Choosing moments to bound the energy of an 11-site piece of the triangular lattice in the Hubbard model

The sites, with one orbital each, lie on a triangular grid:

 1   2       3
   4   5   6   7
         8   9
      10  11

The 18 nearest-neighbour bonds are 1–2, 4–5–6–7, 8–9, 10–11, 1–4, 2–4, 2–5, 3–6, 3–7, 5–8, 6–8, 6–9, 7–9, 8–10, 8–11 and 9–11. The Hamiltonian is H = −t Σ hᵢⱼ + U Σ nᵢ↑nᵢ↓, where hᵢⱼ = Σσ (c†ᵢσ cⱼσ + h.c.) hops along a bond. Here t = 1 and U = 12, so energies are in units of t.

E₀ is the lowest energy of this finite lattice model with nine electrons. Which of nine families of constraints raise a lower bound on it most cheaply?

Bounds are rounded outwards (lower ones down, upper ones up). Unless stated otherwise, gaps and percentages come from the printed numbers.

The one-electron levels are −3.686, −2.471, −1.732, −0.464, 0, 0.785, 1 (twice), 1.674, 1.732 and 2.161, so nine free electrons leave an open shell, with one in the orbital at 0, at a total of −16.71. With the interaction, the best determinant found gives E₀ ≤ −5.7584, and a Lanczos vector of spin 1/2 over 152,460 determinants gives E₀ ≤ −8.2108. Their difference, 2.4524, serves as the correlation energy.

A ground state chosen with total Sᶻ = ½ makes the matrix ⟨A†B⟩ positive semidefinite for A, B in any list of operators, and has ⟨A†(Σnᵢ − 9)⟩ = ⟨A†(Sᶻ − ½)⟩ = 0, so the least ⟨H⟩ under these conditions is a lower bound. The first list has 1, cᵢσ, nᵢ, nᵢ↑nᵢ↓, cᵢ↑cᵢ↓, the spins Sᵢ and their adjoints. Averaging over the four permutations of the sites that preserve H leaves 373 unknown moments, and the bound is −16.6927. No state has the optimal moments found. They make site 5 empty, single and double with probabilities p₀ = 0.000, p₁ = 1.000 and p₂ = 0.000, for which Cauchy–Schwarz limits √(⟨h₂₅⟩² + ⟨h₄₅⟩² + ⟨h₅₆⟩² + ⟨h₅₈⟩²) to √(8p₁)(√p₀ + √p₂) = 0.00, yet they have √(0.692² + 0.692² + 1.042² + 1.042²) = 1.77.

At site 2 the equations of motion are
  [c₂↑, H] = −c₁↑ − c₄↑ − c₅↑ + 12n₂↓c₂↑,
  [n₂↓c₂↑, H] = 12n₂↓c₂↑ − (n₂↓c₁↑ − S⁻₂c₁↓ + c†₁↓c₂↑c₂↓) − (n₂↓c₄↑ − S⁻₂c₄↓ + c†₄↓c₂↑c₂↓) − (n₂↓c₅↑ − S⁻₂c₅↓ + c†₅↓c₂↑c₂↓).
They suggest some of these nine candidates, each taken together with adjoints, spin-rotated images and i ↔ j:
- Hubbard operators: nᵢ↓cᵢ↑ on the 11 sites
- bond hops: c†ᵢσ cⱼσ′ on the 18 bonds
- spin-dressed electrons: Sᶻᵢcⱼ↑ + S⁻ᵢcⱼ↓ on the 18 bonds
- charge-dressed electrons: nᵢcⱼ↑ on the 18 bonds
- spin twists: Sᵢ×Sⱼ on the 18 bonds
- distant spin dressings: Sᶻᵢcₖ↑ + S⁻ᵢcₖ↓ on the 17 pairs i, k two bonds apart
- two-site density matrices: ρ ⪰ 0 on the 18 bonds
- three-site density matrices: ρ ⪰ 0 on the 31 connected triples
- stationarity conditions: ⟨[H, A†B]⟩ = 0, true of any eigenstate, for A and B of the form cᵢ↑ or nᵢ↓cᵢ↑

Each round tries every candidate left. The table gives the share of the remaining gap that it closes, and in brackets the moments that it adds. Of those that close at least 2% and a third of the round's largest share, the best per added moment is kept. A row ends when its family is kept, and too large means over 3500 moments. Nothing tried in round 5 reaches 2%, so we stop there. Figures for sets whose bounds aren't printed use unrounded values.

candidate | round 1 | round 2 | round 3 | round 4 | round 5
Hubbard operators | 79% (160) | 69% (104)
bond hops | 61% (1156) | 52% (1120) | 7% (1120) | 4% (959) | too large
spin-dressed electrons | 0% (823) | 21% (767) | 51% (1011)
charge-dressed electrons | 22% (766) | 19% (710) | 9% (930) | 19% (1537) | too large
spin twists | 0% (197) | 6% (197) | 1% (197) | 2% (172) | <0.1% (144)
distant spin dressings | 0% (765) | 10% (765) | 36% (956) | 33% (1754)
two-site density matrices | 42% (56)
three-site density matrices | 68% (2568) | 44% (2512) | 27% (2460) | too large | too large
stationarity conditions | 0% (200) | 2% (184) | 10% (151) | 2% (151) | 0.4% (151)

round | added | moments | largest block | seconds for the kept set | E₀ ≥ | gap/correlation energy
1 | two-site density matrices | 429 | 20 | 0.2 | −13.1600 | 202%
2 | Hubbard operators | 533 | 20 | 0.4 | −9.7535 | 63%
3 | spin-dressed electrons | 1544 | 32 | 1.7 | −8.9743 | 31%
4 | distant spin dressings | 3298 | 49 | 12 | −8.7227 | 21%

The spin-dressed electrons work together with the two-site density matrices: they raise the bound by under 0.001 in round 1, but by 1.023 in round 2. Once the Hubbard operators are in, the gain from bond hops falls from 2.559 to 0.115. Leaving one family out of the final set multiplies its gap by 1.01 (two-site density matrices), 7.4 (Hubbard operators), 1.92 (spin-dressed electrons) and 1.49 (distant spin dressings).

Here are some uncertified moments of the optima found, beside the symmetry-averaged trial state's. Some spin correlations are left out.

moment | round 1 | round 2 | round 4 | trial state
⟨n₁⟩ | 0.792 | 0.884 | 0.873 | 0.829
⟨n₂⟩ | 0.703 | 0.786 | 0.750 | 0.721
⟨n₃⟩ | 0.880 | 0.920 | 0.907 | 0.919
⟨n₅⟩ | 0.835 | 0.788 | 0.797 | 0.794
⟨n₆⟩ | 0.814 | 0.721 | 0.746 | 0.739
⟨n₇⟩ | 0.859 | 0.834 | 0.851 | 0.882
⟨n₉⟩ | 0.859 | 0.804 | 0.821 | 0.855
⟨n₁↑n₁↓⟩ | 0.013 | 0.013 | 0.012 | 0.012
⟨n₂↑n₂↓⟩ | 0.018 | 0.018 | 0.016 | 0.015
⟨n₃↑n₃↓⟩ | 0.015 | 0.015 | 0.013 | 0.013
⟨n₅↑n₅↓⟩ | 0.017 | 0.013 | 0.022 | 0.024
⟨n₆↑n₆↓⟩ | 0.020 | 0.021 | 0.022 | 0.023
⟨n₇↑n₇↓⟩ | 0.024 | 0.018 | 0.017 | 0.018
⟨n₉↑n₉↓⟩ | 0.022 | 0.016 | 0.019 | 0.020
⟨h₁₂⟩ | 0.924 | 0.659 | 0.607 | 0.657
⟨h₂₄⟩ | 1.010 | 0.782 | 0.917 | 0.962
⟨h₂₅⟩ | 0.930 | 0.680 | 0.592 | 0.572
⟨h₃₆⟩ | 0.778 | 0.618 | 0.553 | 0.495
⟨h₃₇⟩ | 0.828 | 0.687 | 0.633 | 0.638
⟨h₅₆⟩ | 0.857 | 0.651 | 0.628 | 0.628
⟨h₆₇⟩ | 0.782 | 0.694 | 0.608 | 0.534
⟨S₁·S₂⟩ | – | – | −0.164 | −0.152
⟨S₂·S₄⟩ | – | – | −0.292 | −0.323
⟨S₂·S₅⟩ | – | – | −0.131 | −0.093
⟨S₃·S₆⟩ | – | – | −0.140 | −0.106
⟨S₃·S₇⟩ | – | – | −0.359 | −0.444
⟨S₅·S₆⟩ | – | – | −0.137 | −0.163

With the multipliers checked in interval arithmetic, the families kept give −8.7227 ≤ E₀ ≤ −8.2108. For other values of U, here is the bracket with the first list and Hubbard operators, and the share of it that one more family closes. Families that would need 1800 moments or more in the original model are left out.

U | −8 | −2 | 1 | 2 | 4 | 8 | 16
E₀ ≤ | −39.277 | −20.876 | −15.044 | −13.649 | −11.561 | −9.292 | −7.599
E₀ ≥ | −41.399 | −21.494 | −15.195 | −14.100 | −12.601 | −10.903 | −9.417
bond hops | 5% | 15% | 7% | 12% | 15% | 14% | 11%
spin-dressed electrons | 10% | 22% | 62% | 62% | 60% | 57% | 56%
charge-dressed electrons | 28% | 31% | 34% | 26% | 21% | 16% | 16%
spin twists | 0% | 0% | 0% | 0% | 0% | 0% | 0%
distant spin dressings | 9% | 19% | 39% | 35% | 33% | 37% | 42%
two-site density matrices | 10% | 4% | 2% | 2% | 6% | 10% | 14%
stationarity conditions | 1% | 0.5% | 1% | 1% | 2% | 3% | 4%